Temple's bound for HeH₄⁵⁺ as a piece of the body-centred cubic lattice

Nuclei 1–5, of charges 2, 1, 1, 1, 1, are fixed at (0,1,0), (1,0,1), (2,1,0), (2,1,2) and (3,2,1), in units of 1.5/√3. An electron in ℝ³, at distances r₁, …, r₅ from them, has H = −½Δ − 2/r₁ − 1/r₂ − 1/r₃ − 1/r₄ − 1/r₅ in atomic units. We enclose its ground energy E from a trial function's mean ⟨H⟩ and variance σ².

Bounds are rounded outwards (lower ones down, upper ones up), and gaps come from the printed numbers. Each basis's ⟨H⟩ and Eckart's numerator are rounded up, and ρ and Eckart's denominator down.

The point group is C₁, and no two sites are equivalent. The distances, which the sums use unrounded, are
site | to 1 | to 2 | to 3 | to 4 | to 5 | others' charge/distance, summed | ⟨H⟩ in its 1s orbital
1 | 0 | 1.5 | 1.73 | 2.45 | 2.87 | 2.00 | −3.99
2 | 1.5 | 0 | 1.5 | 1.5 | 2.45 | 3.07 | −3.23
3 | 1.73 | 1.5 | 0 | 1.73 | 1.5 | 3.07 | −3.25
4 | 2.45 | 1.5 | 1.73 | 0 | 1.5 | 2.73 | −2.99
5 | 2.87 | 2.45 | 1.5 | 1.5 | 0 | 2.44 | −2.75

If ρ is at most the next level, then ⟨(H−E)(H−ρ)⟩ ≥ 0, so E ≥ ⟨H⟩ − σ²/(ρ − ⟨H⟩) once ⟨H⟩ < ρ. Birman–Schwinger with N Sturmian shells on each of the 5 sites and a bounded tail certifies these floors under the first three levels:
N | lowest | second | third | time
2 | −5.60 | −4.13 | −3.68 | 70 ms
4 | −4.42 | −3.57 | −2.86 | 0.1 s
6 | −4.26 | −3.48 | −2.80 | 0.4 s
8 | −4.22 | −3.45 | −2.79 | 3.9 s
9 | −4.209 | −3.440 | −2.786 | 6.4 s
So take ρ = −3.44.

As a first trial function u, add up
2e^(−0.4r₁²) + 10e^(−3r₁²);
e^(−0.4r₂²) + 2e^(−3r₂²);
e^(−0.4r₃²) + 2e^(−3r₃²);
e^(−3r₄²).
With T = −½Δ and V = T − H, normalized u has ⟨T⟩ = 1.390, ⟨V⟩ = 5.362, ‖Tu‖² = 7.41, 2⟨Tu,Vu⟩ = 25.09 and ⟨V²⟩ = 37.61. So ⟨H⟩ is in [−3.973, −3.972] and σ² = ‖Hu‖² − ⟨H⟩² ≈ 7.41 − 25.09 + 37.61 − 15.78, from unrounded integrals, is at most 4.16, which gives E ≥ −3.973 − 4.16/0.532 ≥ −11.8.

Now give each site Gaussians with exponents 0.08×2.5ʲ, j = 0–31 for s, 1–10 for p, 1–6 for d and 2–4 for f; the interval integrals take 13 s. Temple uses the Ritz vector, and Lehmann's bound is Temple's maximized over the basis, which grows in j or in angular momentum, whichever gives the smaller σ². The split is the percentage of σ² within 0.06 of a site, from 0.06 to 0.6, and beyond 0.6 (uncertified).
basis | size | ⟨H⟩ | σ² ≤ | split | Temple | Lehmann | its gap/(−E)
s, j≤3 | 20 | −3.982 | 2.86 | 34/53/13 | −9.26 | −7.18 | 76%
s, j≤6 | 35 | −4.125 | 2.54 | 80/15/5 | −7.84 | −5.82 | 40%
s, j≤10 | 55 | −4.131 | 0.674 | 71/9/20 | −5.11 | −4.87 | 18%
s, j≤15 | 80 | −4.131 | 0.244 | 22/23/55 | −4.49 | −4.45 | 7.6%
sp, j≤15 | 230 | −4.1842 | 0.0601 | 78/5/17 | −4.265 | −4.242 | 1.4%
sp, j≤20 | 255 | −4.1842 | 0.0186 | 29/16/55 | −4.210 | −4.207 | 0.54%
spd, j≤20 | 405 | −4.18594 | 0.00536 | 89/3/8 | −4.1932 | −4.1922 | 0.15%
spd, j≤25 | 430 | −4.18594 | 0.00108 | 46/12/42 | −4.1874 | −4.1873 | 0.032%
spdf, j≤25 | 535 | −4.185976 | 0.000557 | 87/4/9 | −4.18673 | −4.18669 | 0.017%
spdf, j≤31 | 565 | −4.185976 | 0.000106 | 32/22/46 | −4.18612 | −4.18610 | 0.0030%
In the last row Temple's bound is 0.000106/0.746 ≈ 0.00014 under ⟨H⟩, and beats the Sturmian floor −4.209.

Raising the top exponent from 7.1×10⁸ to 1.7×10¹¹ divides σ² by 5.3 and lifts Temple's bound by 0.00061, while the unrounded ⟨H⟩ moves by less than 10⁻⁹. A missing cusp costs variance in proportion to (charge × ψ)² at the site. The best ψ has |ψ| = 1.3 at {1}, |ψ| = 0.35 at {2}, |ψ| = 0.29 at {3}, |ψ| = 0.14 at {4} and |ψ| = 0.072 at {5}, which, counting every site, predicts shares of 97%, 2%, 1%, <1% and <1%; within 0.06 of the sites, the row spd, j≤20 has 97%, 2%, 1%, <1% and <1%. In the row s, j≤6, Lehmann's vector cuts Temple's error, measured from −4.185976, 2.2-fold although only 65% of it is the wanted state; 31% is the last row's second Ritz state, at −3.42.

Leaving out some of the 565 functions moves the two unrounded bounds as follows:
left out | ⟨H⟩ rises by | Lehmann falls by
j>10 | 2.2×10⁻⁵ | 0.18
exponents up to 0.2 | 1.2×10⁻⁵ | 8.4×10⁻⁵
p | 0.0023 | 0.032
d | 0.0010 | 0.0096
f | 3.6×10⁻⁵ | 0.00056
those on {1} | 0.18 | 0.078
those on {2} | 0.0059 | 0.029
those on {3} | 0.0041 | 0.0098
those on {4} | 0.0010 | 0.0019
those on {5} | 0.00028 | 0.00084

With ρ = −4.13 from N = 2, Temple's last gap would be 0.0019 in place of 0.00014. Lehmann's method with two levels under ρ = −2.79 gives E ≥ −4.18605. Its floor for the second level, with the second Ritz value, puts that level in [−3.422350, −3.422259], which is [0.76362, 0.76380] above E. By Eckart's inequality, at most (⟨H⟩ − E)/(ρ − E) ≤ 7.4×10⁻⁵/0.746 ≤ 0.00010 of the last Ritz vector's squared norm lies outside the true state. Altogether −4.18605 ≤ E ≤ −4.185976.